A sum of squares for a Heisenberg magnet on a square with a triangular roof

Site i has spin sᵢ and spin vector Sᵢ (ħ = 1). Enclose the lowest eigenvalue E₀ of
  (a) H = 2S₁·S₂ + S₁·S₄ + S₁·S₅ + S₂·S₃ + S₂·S₅ + 2S₃·S₄, with all spins 1/2
  (b) H = 4S₁·S₂ + 5S₁·S₄ + 5S₁·S₅ + 5S₂·S₃ + 5S₂·S₅ + 2S₃·S₄, with all spins 1/2

Bounds are rounded outwards (lower ones down, upper ones up). Percentages come from the rounded numbers as printed.

(a) The aim is to write the energy as a constant plus squares A†A, whose means cannot be negative. Write [i j] for 4Sᵢ·Sⱼ. For spins ½, [i j]² = 3 − 2[i j] and [i j][j k] + [j k][i j] = 2[i k]. H is unchanged by the site permutation (1 2)(3 4). Average the ground state over the group that this generates, and write ≃ between operators that then have equal means. Let K = 4H ≃ 2[1 2] + 2[1 4] + 2[1 5] + 2[3 4], and take
  A₁ = 2 − 6[1 3] + 2[1 5] − 3[2 3]
    A₁² = 151 − 96[1 3] − 30[2 3] − 24[3 5] + 36[1 2] − 12[1 5][2 3] ≃ 151 − 96[1 3] − 30[1 4] − 24[3 5] + 36[1 2] − 12[1 5][2 3]
  A₂ = 12 + 3[1 2] + [1 5] + 2[2 3] + 2[2 5]
    A₂² = 198 + 58[1 2] + 34[1 5] + 40[2 3] + 46[2 5] + 12[1 3] + 4[1 5][2 3] + 8[3 5] ≃ 198 + 58[1 2] + 80[1 5] + 40[1 4] + 12[1 3] + 4[1 5][2 3] + 8[3 5]
  A₃ = 6 + [2 3] + 2[3 4]
    A₃² = 51 + 10[2 3] + 16[3 4] + 4[2 4] ≃ 51 + 10[1 4] + 16[3 4] + 4[1 3]
Let W = A₁² + 3A₂² + 15A₃², and compare it with the energy term by term:
operator | coefficient in W | in 120K
[1 2] | 36 + 3·58 = 210 | 240
[1 4] | −30 + 3·40 + 15·10 = 240 | 240
[1 5] | 3·80 = 240 | 240
[3 4] | 15·16 = 240 | 240
[1 3] | −96 + 3·12 + 15·4 = 0 | 0
[3 5] | −24 + 3·8 = 0 | 0
[1 5][2 3] | −12 + 3·4 = 0 | 0
1 | 151 + 3·198 + 15·51 = 1510 | 0
So 120K ≃ W − 1510 + 30[1 2]. As ⟨W⟩ ≥ 0 and each bracket is −3 or 1, 4E₀ ≥ (−1510 − 90)/120 = −40/3 ≥ −13.3334.

For an upper bound, take 3a − b, where a = (1,2)(3,4), b = (1,4)(2,3) are products of singlets (↑↓ − ↓↑)/√2, with the free spin up. Between two of them, Sᵢ·Sⱼ is −3/4 or 3/4 times the overlap if their bonds link i to j in an odd or even number of steps, and otherwise 0. So
  ⟨a|H|a⟩ = (3/4)(−2 − 2) = −3
  ⟨a|b⟩ = −1/2, ⟨a|H|b⟩ = (−3/8)(−2 − 1 − 1 − 2) = 9/4
  ⟨b|H|b⟩ = (3/4)(−1 − 1) = −3/2
and ⟨H⟩ = [9·(−3) − 6·(9/4) − 3/2]/[9 − 6·(−1/2) + 1] = −42/13 ≤ −3.2307.

Hence −3.3334 ≤ E₀ ≤ −3.2307, a gap of 3.2% of the trial energy's depth below the spectrum's mean (at 0). Numerically (uncertified) E₀ ≈ −3.2428, so the lower bound has 88% of the slack.

(b) Average as before. Let K = 4H ≃ 4[1 2] + 10[1 4] + 10[1 5] + 2[3 4], and take
  A₁ = 6 + 2[1 2] + [1 5] − 4[3 5] − 4[4 5]
    A₁² = 147 + 16[1 2] + 10[1 5] − 80[3 5] − 80[4 5] + 4[2 5] − 16[1 2][3 5] − 16[1 2][4 5] − 8[1 3] − 8[1 4] + 32[3 4] ≃ 147 + 16[1 2] + 14[1 5] − 160[3 5] − 32[1 2][3 5] − 8[1 3] − 8[1 4] + 32[3 4]
  A₂ = 9 + [1 2] + 3[1 4] + 2[1 5] + 2[4 5]
    A₂² = 135 + 16[1 2] + 44[1 4] + 40[1 5] + 40[4 5] + 6[2 4] + 4[2 5] + 4[1 2][4 5] ≃ 135 + 16[1 2] + 44[1 4] + 44[1 5] + 40[3 5] + 6[1 3] + 4[1 2][3 5]
  A₃ = 8 + [2 3] + 2[3 4] − 4[3 5] − 2[4 5]
    A₃² = 139 + 14[2 3] + 40[3 4] − 104[3 5] − 56[4 5] + 4[2 4] − 8[2 5] − 4[2 3][4 5] ≃ 139 + 14[1 4] + 40[3 4] − 160[3 5] + 4[1 3] − 8[1 5] − 4[1 4][3 5]
Let W = A₁² + 8A₂² + A₃²:
operator | in W | in 36K
[1 2] | 16 + 8·16 = 144 | 144
[1 4] | −8 + 8·44 + 14 = 358 | 360
[1 5] | 14 + 8·44 − 8 = 358 | 360
[3 4] | 32 + 40 = 72 | 72
[3 5] | −160 + 8·40 − 160 = 0 | 0
[1 2][3 5] | −32 + 8·4 = 0 | 0
[1 3] | −8 + 8·6 + 4 = 44 | 0
[1 4][3 5] | −4 | 0
1 | 147 + 8·135 + 139 = 1366 | 0
So 36K ≃ W − 1366 + 2[1 4] + 2[1 5] − 44[1 3] + 4[1 4][3 5]. Thus 4E₀ ≥ (−1366 − 6 − 6 − 44 − 12)/36 = −239/6 ≥ −39.8334.

For an upper bound, take 4a + b + c, where a = (1,4)(2,3), b = (1,3)(4,5), c = (2,4)(3,5). So
  ⟨a|H|a⟩ = (3/4)(−5 − 5) = −15/2
  ⟨a|b⟩ = −1/4, ⟨a|H|b⟩ = (−3/16)(4 − 5 + 5 − 5 + 5 + 2) = −9/8
  ⟨a|c⟩ = −1/4, ⟨a|H|c⟩ = (−3/16)(4 − 5 + 5 − 5 + 5 + 2) = −9/8
  ⟨b|H|b⟩ = (3/4)(0) = 0
  ⟨b|c⟩ = 1/4, ⟨b|H|c⟩ = (3/16)(4 − 5 + 5 − 5 + 5 + 2) = 9/8
  ⟨c|H|c⟩ = (3/4)(0) = 0
and ⟨H⟩ = [16·(−15/2) + 8·(−9/8) + 8·(−9/8) + 2·(9/8)]/[16 + 8·(−1/4) + 8·(−1/4) + 1 + 2·(1/4) + 1] = −543/58 ≤ −9.3620.

Hence −9.9584 ≤ E₀ ≤ −9.3620, a gap of 6.4% of the trial energy's depth below the spectrum's mean (at 0). Numerically E₀ ≈ −9.4212, so the lower bound has 90% of the slack.